The 1sσ level of FN¹⁵⁺ at R = 0.4 bohr

An electron in ℝ³ has H = −½Δ − 9/r_A − 7/r_B in atomic units, with A and B fixed 0.4 apart. In ξ = (r_A+r_B)/0.4 and η = (r_B−r_A)/0.4, 1sσ has axial angular momentum m = 0, no node in ξ and no node in η. We enclose the 1sσ eigenvalue E.

Bounds are rounded outwards (lower ones down, upper ones up). Gaps and percentages come from the printed numbers, unless stated otherwise.

At R = 0 the level is the 1s state of charge 16, at −128. At large R, 1sσ becomes A's n = 1 parabolic state with n₁ = 0, n₂ = 0, at −81/2. The multipole series −81/2 − 7/R estimates −58.0, without proof.

With E = −(25/2)p², 2r_Ar_B(H−E) splits into
X = −∂(ξ²−1)∂ + p²(ξ²−1) − 6.4ξ on ξ > 1 and Y = −∂(1−η²)∂ + p²(1−η²) − 0.8η on |η| < 1.
Let α be X's lowest eigenvalue, and β Y's lowest. Both grow with p, and they cancel at the p of 1sσ. So any p and λ with α ≥ λ ≥ −β prove E ≥ −(25/2)p², and the reverse inequalities prove the reverse.

For a lower bound take p = 2.19 and λ = −2.53, and put ν = 6.4/2p = 320/219 and x = 4.38(ξ−1). Expand in Laguerre functions, f = e^(−x/2) Σ cₖLₖ(x). X is the diagonal 8.76(k+1/2) − ν(ν−1) − 6.4, plus D†D with D = x d/dx + x/2 − 101/219. D†D is a sum of squares that link neighbouring k. Dropping the squares that reach k ≥ 2 can only lower X + 2.53. It leaves a diagonal tail ≥ 17.3 and this form, exact in the proof and rounded here:
−0.1639c₀² + 8.596c₁² + (0.4612c₀ + c₁)².
Gaussian elimination, here and below on the exact form, gives the pivots 0.0488 (c₀), 5.24 (c₁). Each negative one counts an eigenvalue under λ, and with no negative pivot, α ≥ −2.53.

On series Σ (2l+1)uₗPₗ(η) of Legendre polynomials, Y − 2.53 has the form Σ [(2l+1)(l²+l−3.33)uₗ² + 0.8(l+1)(uₗ−uₗ₊₁)² + 4.7961(l+1)(l+2)(uₗ−uₗ₊₂)²/(2l+3)]. Dropping the squares that reach l ≥ 6 leaves a tail ≥ 38.67 and this symmetric 6×6 band matrix:
l | diagonal | to l+1 | to l+2 | pivot
0 | 0.6674 | −0.8 | −3.197 | 0.667
1 | 4.165 | −1.6 | −5.755 | 3.21
2 | 28.77 | −2.4 | −8.222 | 4.25
3 | 82.70 | −3.2 | −10.66 | 37.6
4 | 165.5 | −4 | – | 131
5 | 308.0 | – | – | 304
With no negative pivot, β ≥ 2.53 and E ≥ −(25/2)(2.19)² ≥ −60.0.

For an upper bound keep every square, but set the coefficients with k ≥ 2 or l ≥ 6 to zero, which can only raise α and β. At p = 2.17, λ = −2.55 and ν = 320/217, X + 2.55 gives
−0.2100c₀² + 8.470c₁² + (0.4747c₀ + c₁)² + (−0.5253c₁)²,
which is about −0.54 at (c₀, c₁) = (14, −1), so α < −2.55. Y − 2.55 gives Σ [(2l+1)(l²+l−3.35)uₗ² + 0.8(l+1)(uₗ−uₗ₊₁)² + 4.7089(l+1)(l+2)(uₗ−uₗ₊₂)²/(2l+3)], which is about −0.051 at (u₀, u₁, u₂, u₃, u₄, u₅) = (8, 2, 1, 0, 0, 0). So β < 2.55 and E < −58.8.

Keeping N Laguerre and L Legendre terms, and tuning p, gives these bounds on E. The spreads are the distances between the two bounds on α, and on β, at the true p.
N | L | α spread | β spread | lower | upper | gap/(−E) | time
0 | 0 | – | – | −158 | none | – | 5 ms
2 | 2 | 0.0007 | 3 | −133 | −55 | 131% | 6 ms
2 | 4 | 0.0007 | 0.1 | −61.1 | −59.2 | 3.2% | 6 ms
2 | 6 | 0.0007 | 0.0004 | −59.374 | −59.361 | 0.022% | 6 ms
3 | 8 | 1×10⁻⁵ | 4×10⁻⁷ | −59.36273 | −59.36257 | 0.00027% | 6 ms
4 | 8 | 5×10⁻⁷ | 4×10⁻⁷ | −59.3626163 | −59.3626069 | 1.6×10⁻⁵% | 6 ms
5 | 10 | 3×10⁻⁸ | 1×10⁻¹⁰ | −59.36260844 | −59.36260813 | 5.2×10⁻⁷% | 7 ms
The first row, with no squares, solves 2p + 3.2/p − 10.24/p² = 7.2. With long cuts but one whole group of squares omitted, the bound is −132 without p²(1−η²) (122% too low), −65.5 without 0.8(1−η) (10% too low) and −61.5 without D†D (3.6% too low). The estimate −58.0 was 2.3% too high.

Uncertified, the eigenfunctions of X and Y for 1sσ have ⟨ξ⟩ = 1.252, ⟨ξ²⟩ = 1.631, ⟨η⟩ = 0.545 and ⟨η²⟩ = 0.538. So ⟨1/r_A⟩ = 5(1.252 + 0.545)/(1.631 − 0.538) = 8.22, ⟨1/r_B⟩ = 5(1.252 − 0.545)/(1.631 − 0.538) = 3.23. Their unrounded values give ⟨−½Δ⟩ = 37.3 and, by the virial theorem, dE/dR = 55.

Changing the number of η nodes from 0, cuts that reach a gap of 0.01% before rounding give:
level | ξ, η nodes | p | N | L | E
1sσ | 0, 0 | 2.2 | 3 | 6 | [−59.368, −59.362]
2pσ | 0, 1 | 1.9 | 3 | 6 | [−43.055, −43.054]
3dσ | 0, 2 | 1.2 | 3 | 6 | [−16.803, −16.801]
4fσ | 0, 3 | 0.81 | 4 | 6 | [−8.2825, −8.2820]
5gσ | 0, 4 | 0.64 | 5 | 7 | [−5.1814, −5.1813]